Contact wells on a network of wires

(a) A network has the vertices A, B, wires of lengths AB = 2, and two infinite leads at B. A continuous ψ on it has the energy ∫ψ′² − Σgᵢψ(i)², with g = (1/2, 3) at the vertices. Enclose the lowest energy E₀.
(b) As in (a), with g = (1, 3).
(c) As in (a), with g = (3/2, 3).

Bounds are rounded outwards (lower ones down, upper ones up). Gaps and percentages come from the rounded numbers as printed.

(a) At fixed values v on the wells, the least ∫(ψ′² + κ²ψ²) is κv·Mv. A stretch of length L adds coth κL to M's diagonal at both ends and −1/sinh κL between them, and a half-line adds 1. So E₀ ≥ −κ² exactly when κM − diag g ≥ 0, and as no off-diagonal entry is positive it is enough that κ(Mv)ᵢ ≥ gᵢvᵢ for one positive v. Rational e^κ makes M rational.

κ = ln 3 gives (coth, 1/sinh) = (41/40, 9/40) for L = 2. With v = (1, 1),
  (4/5) ln 3 ≥ 1/2, as (Mv)₁ = 41/40 − 9/40 = 4/5
  (14/5) ln 3 ≥ 3, as (Mv)₂ = −9/40 + 121/40 = 14/5
so E₀ ≥ −ln²3 > −1.207.

κ = ln(11/4) gives (coth, 1/sinh) = (14897/14385, 3872/14385) for L = 2. Then v = (1, 2) has Mv = (7153/14385, 83462/14385), and κv·Mv = (7153/14385 + 166924/14385) ln(11/4) < 1/2 + 12 = Σgv². So E₀ ≤ −ln²(11/4) < −1.023.

So −1.207 ≤ E₀ ≤ −1.023, a gap of 17% of |E₀|. Numerically (uncertified) E₀ ≈ −1.0623. On the same scale the lower bound misses it by 14%, and the upper by 3.7%.

(b) κ = ln(10/3) gives (coth, 1/sinh) = (10081/9919, 1800/9919) for L = 2. With v = (1, 1),
  (91/109) ln(10/3) ≥ 1, as (Mv)₁ = 10081/9919 − 1800/9919 = 91/109
  (309/109) ln(10/3) ≥ 3, as (Mv)₂ = −1800/9919 + 29919/9919 = 309/109
so E₀ ≥ −ln²(10/3) > −1.450.

κ = ln 3 gives (coth, 1/sinh) = (41/40, 9/40) for L = 2. Then v = (1, 1) has Mv = (4/5, 14/5), and κv·Mv = (4/5 + 14/5) ln 3 < 1 + 3 = Σgv². So E₀ ≤ −ln²3 < −1.206.

So −1.450 ≤ E₀ ≤ −1.206, a gap of 19% of |E₀|. Numerically (uncertified) E₀ ≈ −1.2593. On the same scale the lower bound misses it by 15%, and the upper by 4.2%.

(c) κ = ln 5 gives (coth, 1/sinh) = (313/312, 25/312) for L = 2. With v = (2, 1),
  (601/312) ln 5 ≥ 3, as (Mv)₁ = 313/156 − 25/312 = 601/312
  (887/312) ln 5 ≥ 3, as (Mv)₂ = −25/156 + 937/312 = 887/312
so E₀ ≥ −ln²5 > −2.591.

κ = ln(9/2) gives (coth, 1/sinh) = (6577/6545, 648/6545) for L = 2. Then v = (7, 1) has Mv = (45391/6545, 15131/6545), and κv·Mv = (45391/935 + 15131/6545) ln(9/2) < 147/2 + 3 = Σgv². So E₀ ≤ −ln²(9/2) < −2.262.

So −2.591 ≤ E₀ ≤ −2.262, a gap of 14% of |E₀|. Numerically (uncertified) E₀ ≈ −2.2714. On the same scale the lower bound misses it by 14%, and the upper by 0.41%.